Weighted clusters for a compass–Heisenberg-type model on a bond-depleted square lattice, K = (1, 1, 1), J = −0.2

Spins 1/2 with Pauli matrices σ = (X, Y, Z) sit on an infinite square lattice with 1/4 of its bonds removed. Its 2D cell has four sites (A, B1, B2, C), and B2(−1,1) is B2 shifted by (−1,1) cells. Each cell's six bonds form three symmetry classes:
class 1, K₁ = 1: x-bond B1–C; y-bond B2–C (making three-site paths)
class 2, K₂ = 1: x-bond A–B2(−1,1); y-bond A–B1(1,0) (making three-site paths)
class 3, K₃ = 1: z-bonds A–B1, A–B2(0,1) (making three-site paths)
H = Σ K σᵞᵢσᵞⱼ + J Σ σᵢ·σⱼ counts each bond once, with J = −0.2. Here γ is the bond's own axis. Bound the ground-state energy per site, e.

Bounds are rounded outwards (lower ones down, upper ones up). Unless stated otherwise, gaps and percentages come from the printed numbers.

Let k₁, k₂, k₃ be the means of ⟨σᵞσᵞ⟩ over each class and c₁, c₂, c₃ those of ⟨σ·σ⟩ over each class. Then e = 0.5 k₁ + 0.5 k₂ + 0.5 k₃ − 0.1 c₁ − 0.1 c₂ − 0.1 c₃. A symmetry that permutes the bonds' axes permutes X, Y and Z with them, by a rotation that includes time reversal if the permutation is odd. One bond is diagonal in Bell states, with levels −0.4, −1.2, 0.8, 0.8. Term by term, e ≥ −(3/2) × 1.2 = −1.8000.

Any state bounds e from above. These repeat a unit along the given cell vectors, perhaps with commuting or disjoint gates on top, so that interval arithmetic can evaluate them on the infinite lattice.
optimized unit | repeated by | e ≤
eight unentangled spins | (2,0) (0,1) | −0.6141
eight spins with 12 commuting gates exp(−iθSᶻSᶻ), one a bond, in local axes | (2,0) (0,1) | −0.8458
one 16-site cluster | (2,1) (2,−1) | −0.8197
one 16-site cluster joined by two 4-site and one 2-site gate | (2,1) (2,−1) | −0.8716

For Anderson's cluster bound, spread one cell's total couplings, 2 for k₁, 2 for k₂, 2 for k₃, −0.4 for c₁, −0.4 for c₂ and −0.4 for c₃, over the matching terms in a cluster, to make an operator W. Averaged over its symmetry copies, ⟨W⟩ = 4e in the ground state, so e ≥ λ/4 for its lowest eigenvalue λ. The weights can be tuned, and other terms added with weights that cancel over equivalent places, since neither changes that average. These are four of 34 clusters tried with tuned weights, each the best trade-off of bound and simplicity in its size range, except IV, picked as a weaker contrast:
I, a square with two of its six neighbours: A, B1, A(−1,0), B2(−1,1), C, C(−1,1)
II, a square with two of its six neighbours and two further sites: A, B1, A(−1,0), B2(−1,1), C, C(−1,1), B2, B1(−1,1)
III, a square with four of its six neighbours and two further sites: A, B1, A(−1,0), B2(−1,1), B1(1,0), B2(−2,1), C, C(−1,1), B2, B1(−1,1)
IV, C with its two neighbours and eight further sites: C, B1, B2, A, A(0,−1), A(−1,0), A(1,−1), B1(1,−1), B2(−1,1), B1(1,0), B2(−1,0)

The table has certified lower bounds on e, with the number of free weights in brackets. The gap is from a row's best bound to the best trial state's energy, relative to that energy's magnitude, 0.8716.
cluster | sites | bonds by class | equal weights | tuned weights | added pair terms | added four-site terms | gap | seconds
I | 6 | 2+2+2 | −0.9683 | none free | none free | none free | 11% | <0.1
II | 8 | 4+2+2 | −1.0701 | −0.9516 (2) | −0.9492 (5) | not run | 8.9% | 0.1
III | 10 | 4+4+2 | −1.0281 | −0.9281 (4) | −0.9250 (11) | not run | 6.1% | 0.7
IV | 11 | 2+6+4 | −1.0276 | −0.9312 (6) | −0.9259 (20) | not run | 6.2% | 4
On III, tuned weights close 64% of the gap from −1.0281 and added pair terms 2.0%.

Number the sites of III from 1 to 10. Each row's terms share its weight evenly.
for | terms | equal weight | mean in a ground state of that W | tuned weight
k₁ | 2–7, 4–8 | 1 | −0.339 | 1.65
k₁ | 7–9, 8–10 | 1 | −0.910 | 0.35
k₂ | 1–4, 2–3 | 1 | −0.229 | 1.66
k₂ | 1–5, 3–6 | 1 | −0.475 | 0.34
k₃ | 1–2, 3–4 | 2 | −0.789 | 2
c₁ | 2–7, 4–8 | −0.2 | 0.156 | −0.32
c₁ | 7–9, 8–10 | −0.2 | 0.912 | −0.08
c₂ | 1–4, 2–3 | −0.2 | −0.007 | −0.36
c₂ | 1–5, 3–6 | −0.2 | 0.619 | −0.04
c₃ | 1–2, 3–4 | −0.4 | 0.616 | −0.4
Equal weights let k₁ be −0.910 on 7–9 but −0.339 on the equivalent 2–7. Tuning gives these two terms the weights 0.18 and 0.83, and both means become −0.576 in a mixture of the tuned W's lowest states. With these rounded weights, interval Cholesky factorization proves W ≥ −3.7123, so e ≥ −0.9281.

That optimum still tells apart operators that the lattice makes equivalent. Added terms equalize the sets (a) and (b) in turn, each the best of up to four tried, using two of the seven further free weights.
set | added terms | mean just before its turn | weight
(a) | X₂X₉, Y₄Y₁₀ | −0.272 | −0.18
(a) | X₄X₁₀, Y₂Y₉ | −0.194 | 0.18
(b) | X₂X₃, Y₁Y₄ | 0.372 | 0.17
(b) | X₁X₅, Y₃Y₆ | 0.315 | −0.17
The ten earlier weights are now 1.7, 0.3, 1.69, 0.31, 2, −0.2, −0.2, −0.44, 0.04, −0.4. With this rounding, W ≥ −3.7001, so e ≥ −0.9251, a gain of 0.003. With unrounded weights, the two steps bring 59% and 41% of the gain. The table's −0.9250 comes from a separate certificate, with all eleven free weights tuned to seven decimals.

The best lower bound is the table's entry for III with added pair terms, whose certificate isn't printed. So −0.9250 ≤ e ≤ −0.8716, which is 0.2575 to 0.3109 below the unentangled state's −0.6141. Diagonalizing 16 sites with periods (2,1) (2,−1) gives an uncertified −0.9095.
uncertified mean | optimum of cluster III | best trial state | difference × coefficient in e
k₁ | −0.5650 | −0.5308 | 0.0171
k₂ | −0.4390 | −0.3313 | 0.0539
k₃ | −0.6200 | −0.6556 | −0.0178
c₁ | 0.6308 | 0.7476 | −0.0117
c₂ | 0.4790 | 0.6697 | −0.0191
c₃ | 0.0195 | −0.2888 | 0.0308
The last column adds up to 0.0532, which differs from cluster III's gap of 0.0534 owing to rounding.

Retuning cluster III, without added terms, at other values of J gives these bounds, beside some of its uncertified means:
J | e ≥ | c₁ | c₂ | c₃
−0.8 | −1.3920 | 0.76 | 0.66 | 0.39
−0.6 | −1.2175 | 0.75 | 0.61 | 0.31
−0.4 | −1.0594 | 0.70 | 0.56 | 0.22
0 | −0.8571 | −0.59 | −0.50 | −0.62
0.2 | −1.3048 | −1.64 | −1.32 | −1.75
0.6 | −2.2539 | −1.66 | −1.31 | −1.79
Used as a trial state at another J, the original ground state has energy e + (0.5 c₁ + 0.5 c₂ + 0.5 c₃)(J + 0.2), which can't be below that row's bound. Since e ≤ −0.8716, J = 0 gives 0.5 c₁ + 0.5 c₂ + 0.5 c₃ ≥ (−0.8571 + 0.8716)/0.2 ≥ 0.072 and J = −0.6 gives 0.5 c₁ + 0.5 c₂ + 0.5 c₃ ≤ (−1.2175 + 0.8716)/(−0.4) ≤ 0.865.